The magnetization curve of the spin-½ Heisenberg chain of linked triangles

Each cell n ∈ ℤ has spins aₙ, bₙ and cₙ of length ½ (ħ = 1), and

H = H₀ − h Sᶻ_total, with H₀ = Σₙ [aₙ·bₙ + bₙ·cₙ + aₙ·cₙ + cₙ·aₙ₊₁].

Bound M, the ground state's Sᶻ per cell, for h ≥ 0.

Bounds on energies, M and h are rounded outwards (lower ones down, upper ones up). Widths come from the printed bounds.

Let e(h) be the ground-state energy per cell. At h = 1.2, the translates of

K = a₂·b₂ + b₂·c₂ + a₂·c₂ + 0.5 c₁·a₂ + 0.5 c₂·a₃ − aᶻ₂ − 0.2 aᶻ₃ − 1.2 bᶻ₂ − 0.25 cᶻ₁ − 0.95 cᶻ₂

add up to H. The lowest sectors of K begin at −1.263 for total Sᶻ = −½ (10 states), −1.6951 for ½ (10), −1.652 for 3/2 (5) and −0.8 for 5/2 (1). So e(1.2) ≥ −1.696.

Below, L ≤ e comes in the same way from clusters of up to ten spins, with the best added operator that cancels between translates. These are separate certificates, which are not printed, and L(1.2) = −1.623 improves on the bound from K. A matrix-product state with ⟨H₀⟩ ≤ ε and magnetization m (both rounded safely) gives e ≤ U = ε − hm, rounded up. Reversing all spins shows that M ≥ 0 for h > 0. A ground state at h is a trial state at h′, so (h′ − h)M ≤ U(h) − L(h′), and the best h′ on each side gives the last column. A cluster certificate proves M = 1.5 for h > 2.501.

h | ε | m | U | L | proved M
0 | −1.2105 | 0 | −1.2105 | −1.222 | within ±0.11
0.2 | −1.1989 | 0.1087 | −1.2206 | −1.232 | 0 to 0.21
0.4 | −1.1563 | 0.2475 | −1.2553 | −1.2615 | 0.11 to 0.36
0.6 | −1.0883 | 0.3822 | −1.3176 | −1.3261 | 0.28 to 0.51
0.8 | −1.0101 | 0.5 | −1.4101 | −1.4199 | 0.42 to 0.54
1 | −1.0101 | 0.5 | −1.5101 | −1.52 | 0.46 to 0.57
1.2 | −0.9409 | 0.5589 | −1.6115 | −1.623 | 0.47 to 0.69
1.4 | −0.8183 | 0.6537 | −1.7334 | −1.749 | 0.55 to 0.78
1.6 | −0.695 | 0.7359 | −1.8724 | −1.888 | 0.62 to 0.86
1.8 | −0.5501 | 0.8211 | −2.028 | −2.044 | 0.70 to 0.95
2 | −0.368 | 0.9168 | −2.2016 | −2.219 | 0.78 to 1.04
2.2 | −0.1206 | 1.0344 | −2.3962 | −2.408 | 0.88 to 1.17
2.4 | 0.2988 | 1.2159 | −2.6193 | −2.6287 | 1.05 to 1.41
2.6 | 1 | 1.5 | −2.9 | −2.9 | 1.5

The trial states stay at m ≈ 1/2 (1/3 of saturation) from h = 0.8 to 1, but with U − L up to 0.0099 there, M is held only loosely. The trial state at h = 0.8 has, averaged over n, ⟨aᶻₙ⟩ = 0.053, ⟨bᶻₙ⟩ = 0.393, ⟨cᶻₙ⟩ = 0.053, ⟨aₙ·bₙ⟩ = −0.140, ⟨bₙ·cₙ⟩ = −0.140, ⟨aₙ·cₙ⟩ = −0.190 and ⟨cₙ·aₙ₊₁⟩ = −0.540.

At h = 1, the rows 0.6 and 1.2 give (−1.3261 + 1.5101)/0.4 ≤ M ≤ (−1.5101 + 1.623)/0.2. That interval depends on the cluster (a run of sites in the order a₁, b₁, c₁, a₂, …) as follows. The row c₁…a₃ beats the −1.696 of K on the same cluster, because K has only simple weights and no other added operator.

best of up to three clusters of each length, by the sum of both L | L(0.6) | L(1.2) | M(1) | width, as a part of saturation | time
a₁…a₂ | −1.553 | −1.757 | 0 to 1.24 | 83% | 0.08 s
c₁…a₃ | −1.427 | −1.69 | 0.20 to 0.90 | 47% | 0.1 s
a₁…c₂ | −1.364 | −1.676 | 0.36 to 0.83 | 31% | 0.2 s
a₁…a₃ | −1.343 | −1.644 | 0.41 to 0.67 | 17% | 0.3 s
a₁…b₃ | −1.336 | −1.635 | 0.43 to 0.63 | 13% | 0.4 s
a₁…c₃ | −1.33 | −1.631 | 0.45 to 0.61 | 11% | 2 s
first table (up to 10 spins) | −1.3261 | −1.623 | 0.46 to 0.57 | 7.3% | 13 s

The rounded table can't prove an exactly flat plateau, but it limits how wide one can be. A state of magnetization M has ⟨H₀⟩ ≥ L + hM for every row of the first table. To be a ground state it must lie at or below every trial energy, which is possible only between the fields listed here for chosen values of M.

M | ⟨H₀⟩ ≥ | lowest h | highest h
0 | −1.222 | 0 | (−1.1989 + 1.222)/0.1087 ≤ 0.22
1/2 | −1.0199 | (−1.0199 + 1.0883)/(0.5 − 0.3822) ≥ 0.58 | (−0.8183 + 1.0199)/(0.6537 − 0.5) ≤ 1.32
1 | −0.208 | (−0.208 + 0.368)/(1 − 0.9168) ≥ 1.92 | (0.2988 + 0.208)/(1.2159 − 1) ≤ 2.35